Weighted cluster bounds for the attractive Hubbard model on the square-kagome lattice at n = 1/4

Spin-½ electrons move on an infinite two-dimensional lattice with sites A, B, C, D, E and F in each cell. Each cell's bonds, with the far end's cell offset in brackets, are of two types:
  α: A–B, A–C, B–D, C–D
  β: A–E, A–F, B–E, C–F, E–C(1,0), E–D(1,0), F–B(0,1), F–D(0,1)
Each site has four bonds.

  H = −Σ_bonds t T_ij + Σ_sites U d_i,

with T_ij = Σ_σ (c†_iσ c_jσ + h.c.), n_i = n_i↑ + n_i↓ and d_i = n_i↑ n_i↓. Here t = 1 and U = −8. There are n = 1/4 electrons per site, or 3/2 per cell, and e is the ground-state energy per site. How well do clusters of 2 to 8 sites, and stars, bound e from below?

Bounds are rounded outwards (lower ones down, upper ones up), and levels are rounded down unless marked “about”; a tiny safety margin can shift even round values. Unless stated otherwise, gaps and percentages come from the printed numbers.

Single bonds. Sharing each site's terms equally among its bonds writes H − μ Σ n_i, with μ = −6.5, as a sum of two-site operators h.
  α, 4 per cell (1 = A, 2 = B): h = −T_12 − 2(d_1 + d_2) + 1.625(n_1 + n_2). Its covalent and even ionic singlets form [[3.25, −2], [−2, 1.25]]. With N = 0 to 4 electrons the lowest levels are 0, 0.625, 2.25 − √5 ≥ 0.0139, 1.875 and 2.5.
  β, 8 per cell (1 = A, 2 = E): the same h as α.
A cell has ⟨Σ n_i⟩ = 1.5, so e ≥ [4 × (0) + 8 × (0) − 6.5 × 1.5]/6 = −1.6250.

Stars. Give each site its own terms, with μ = −4.5, and half of each of its bonds. Its neighbours then enter through a single orbital 2, with hopping ½√(Σt²).
  A, B, C and D: Σt² = 4 × 1², so h = −T_12 − 8 d_1 + 4.5 n_1, with lowest levels 0, 2.25 − 0.25√97 ≥ −0.2123, −0.5358, 2.75 − 0.25√65 ≥ 0.7344 and 1 for N = 0 to 4.
  E and F: Σt² = 4 × 1², so h = −T_12 − 8 d_1 + 4.5 n_1, with lowest levels 0, 2.25 − 0.25√97 ≥ −0.2123, −0.5358, 2.75 − 0.25√65 ≥ 0.7344 and 1 for N = 0 to 4.
So e ≥ [4 × (−0.5358) + 2 × (−0.5358) − 4.5 × 1.5]/6 = −1.6608.

Upper bounds come from trial states. Uncorrelated sites, filled at random so as to minimize just the on-site terms, have energy −1. A BCS state (on-site pair amplitudes up to 0.28) gives e ≤ −1.2429. Separate strips holding 11/12 of the bonds, in matrix-product states of bond dimension 120, give e ≤ −1.2567. A gap is the distance from a lower bound to −1.2567, relative to the energy −1 + 1.2567 = 0.2567 gained over the uncorrelated sites.

Anderson's clusters. Averaging a ground state over the lattice's symmetries keeps its energy and gives equivalent terms equal means. The equivalent sites are A ~ B ~ C ~ D and E ~ F. So if a cluster operator h has the same total coefficient, for each type of term, as one cell of H − μ Σ n_i, then 6e − 1.5μ = ⟨h⟩, which is at least the lowest level λ of h over all sectors of particle number and Sᶻ. Each bound has its own best μ, and a cluster's means refer to a mixture of the lowest states of h with the right density. The table gives the lower bound on e when each total is shared equally, and when the shares are optimized. Sites are named by position, so B10 is site B of cell (1,0).
row | sites | shape | bonds | largest sector | equal weights | optimized | gap | seconds
(a) | A00 B00 E00 | triangle | 1α 2β | 9 | −1.5001 | −1.5001 | 95% | <0.1
(b) | A00 B00 C00 E00 | triangle, one dangling site | 2α 2β | 36 | −1.5833 | −1.4416 | 72% | 0.1
(c) | A00 B00 C00 D00 E00 | triangle, 4-ring | 4α 2β | 100 | −1.6293 | −1.4201 | 64% | 0.2
(d) | A00 B00 C00 E00 F00 | two triangles | 2α 4β | 100 | −1.4793 | −1.3969 | 55% | 0.1
(e) | A00 B00 C00 D00 E00 F00 | two triangles, 4-ring | 4α 4β | 400 | −1.4990 | −1.3816 | 49% | 0.4
(f) | E01 F10 A11 B11 C11 D11 E11 | three triangles, 4-ring | 4α 6β | 1225 | −1.4047 | −1.3627 | 41% | 1
(g) | E01 F10 A11 B11 C11 D11 E11 F11 | four triangles, 4-ring | 4α 8β | 4900 | −1.3570 | −1.3570 | 39% | 2
With equal weights (b), (c) and (e) each lose to some smaller cluster.

Number the sites as listed, from 1. Row (b) has bonds α 12 13, β 14 24. Its optimized weights, at μ = −5.77, round to
  h = −1.84 T_12 − 2.16 T_13 − 5.34 T_14 − 2.66 T_24 − 25.4 d_1 − 7.61 d_2 + 1.01 d_3 − 16 d_4 + 16.9 n_1 + 5.81 n_2 + 0.37 n_3 + 11.54 n_4.
With 0, 1, 2, … electrons the lowest levels are about 0.000, 0.0001, 0.012, 0.55, 1.72, 6.83, 8.36, 19.11, 21.24. The proved minimum gives e ≥ [−0.0001 − 5.77 × 1.5]/6 ≥ −1.4426. A separate certificate, not shown, has less rounded coefficients, and its own minimum over all particle numbers gives −1.4416.

Row (d) has bonds α 12 13, β 14 15 24 35. Its optimized weights, at μ = −5.59, round to
  h = −4(T_12 + T_13)/2 − 7.04(T_14 + T_15)/2 − 0.96(T_24 + T_35)/2 − 27.74 d_1 − 4.26(d_2 + d_3)/2 − 16(d_4 + d_5)/2 + 18.31 n_1 + 4.05(n_2 + n_3)/2 + 11.18(n_4 + n_5)/2.
The levels are about 0.000, 1.03, 0.007, 1.56, 1.67, 4.05, 4.09, 6.73, 6.78, 17.88, 19.08. The proved minimum gives e ≥ [−0.0001 − 5.59 × 1.5]/6 ≥ −1.3976. A separate certificate with less rounded coefficients gives −1.3969.

Row (e) has bonds α 12 13 24 34, β 15 16 25 36. Its optimized weights, at μ = −5.53, round to
  h = −3.28(T_12 + T_13)/2 − 0.72(T_24 + T_34)/2 − 6.22(T_15 + T_16)/2 − 1.78(T_25 + T_36)/2 − 23.88 d_1 − 8.46(d_2 + d_3)/2 + 0.34 d_4 − 16(d_5 + d_6)/2 + 15.63 n_1 + 6.37(n_2 + n_3)/2 + 0.12 n_4 + 11.06(n_5 + n_6)/2.
The levels are about 0.000, 0.006, 0.007, 0.16, 0.58, 1.73, 2.18, 4.48, 5.07, 7.46, 8.12, 17.66, 18.36. The proved minimum gives e ≥ [−0.0001 − 5.53 × 1.5]/6 ≥ −1.3826. A separate certificate with less rounded coefficients gives −1.3816.

Row (f) has bonds α 34 35 46 56, β 15 16 24 26 37 47. In its certificate, at μ = −5.45, h is the sum over rows of the coefficient times the average of the operators.
operators | equal share | mean at equal shares (uncertified) | optimized coefficient, rounded
T_ij on α bonds, total −4:
  T_34, T_56 | 1/2 | 0.28 | −2.07
  T_35 | 1/4 | 0.12 | 0.12
  T_46 | 1/4 | 0.53 | −2.05
T_ij on β bonds, total −8:
  T_15, T_37 | 1/3 | 0.22 | 0.18
  T_16, T_47 | 1/3 | 0.42 | −3.42
  T_24, T_26 | 1/3 | 0.60 | −4.76
d_i on A, B, C and D, total −32:
  d_3, d_5 | 1/2 | 0.02 | 0.24
  d_4, d_6 | 1/2 | 0.13 | −32.24
d_i on E and F, total −16:
  d_1, d_7 | 2/3 | 0.07 | −4.44
  d_2 | 1/3 | 0.14 | −11.56
n_i on A, B, C and D, total 21.8:
  n_3, n_5 | 1/2 | 0.09 | 0.41
  n_4, n_6 | 1/2 | 0.39 | 21.39
n_i on E and F, total 10.9:
  n_1, n_7 | 2/3 | 0.20 | 3.4
  n_2 | 1/3 | 0.41 | 7.5
The levels are about 0.000, −0.001, −0.001, −0.004, 0.042, 0.45, 0.67, 1.06, 1.36, 2.68, 3.09, 8.93, 9.87, 16.56, 17.40. The proved minimum gives e ≥ [−0.0042 − 5.45 × 1.5]/6 = −1.3632. A separate certificate with less rounded coefficients gives −1.3627. Equal weights let ⟨T_46⟩ exceed ⟨T_35⟩ by 0.41, and the optimum brings both to about 0.34.

Reweighting (f) gains 0.0420, or 28% of its gap at equal weights. By the unrounded bounds of separate runs, reweighting only T_ij gives 53% of that gain, only n_i gives 49% and only d_i gives 38%. Reweighting all but T_ij gives 61%, all but n_i gives 54% and all but d_i gives 55%.

The gap 0.1060 of (f) splits among the terms of H by the difference of their uncertified means:
term | coefficient per site | mean in the bound | in the best trial state | part of the gap
T_ij on α bonds | −2/3 | 0.3403 | 0.2997 | 0.027
T_ij on β bonds | −4/3 | 0.3668 | 0.2355 | 0.175
d_i on A, B, C and D | −16/3 | 0.0762 | 0.0995 | −0.124
d_i on E and F | −8/3 | 0.0901 | 0.0796 | 0.028

Result: −1.3570 ≤ e ≤ −1.2567, a gap of 39%. The lower bound comes from row (g), by a separate certificate that is not shown. The best mean-field energy found, −1.2429, is too high by 0.0138 to 0.1141.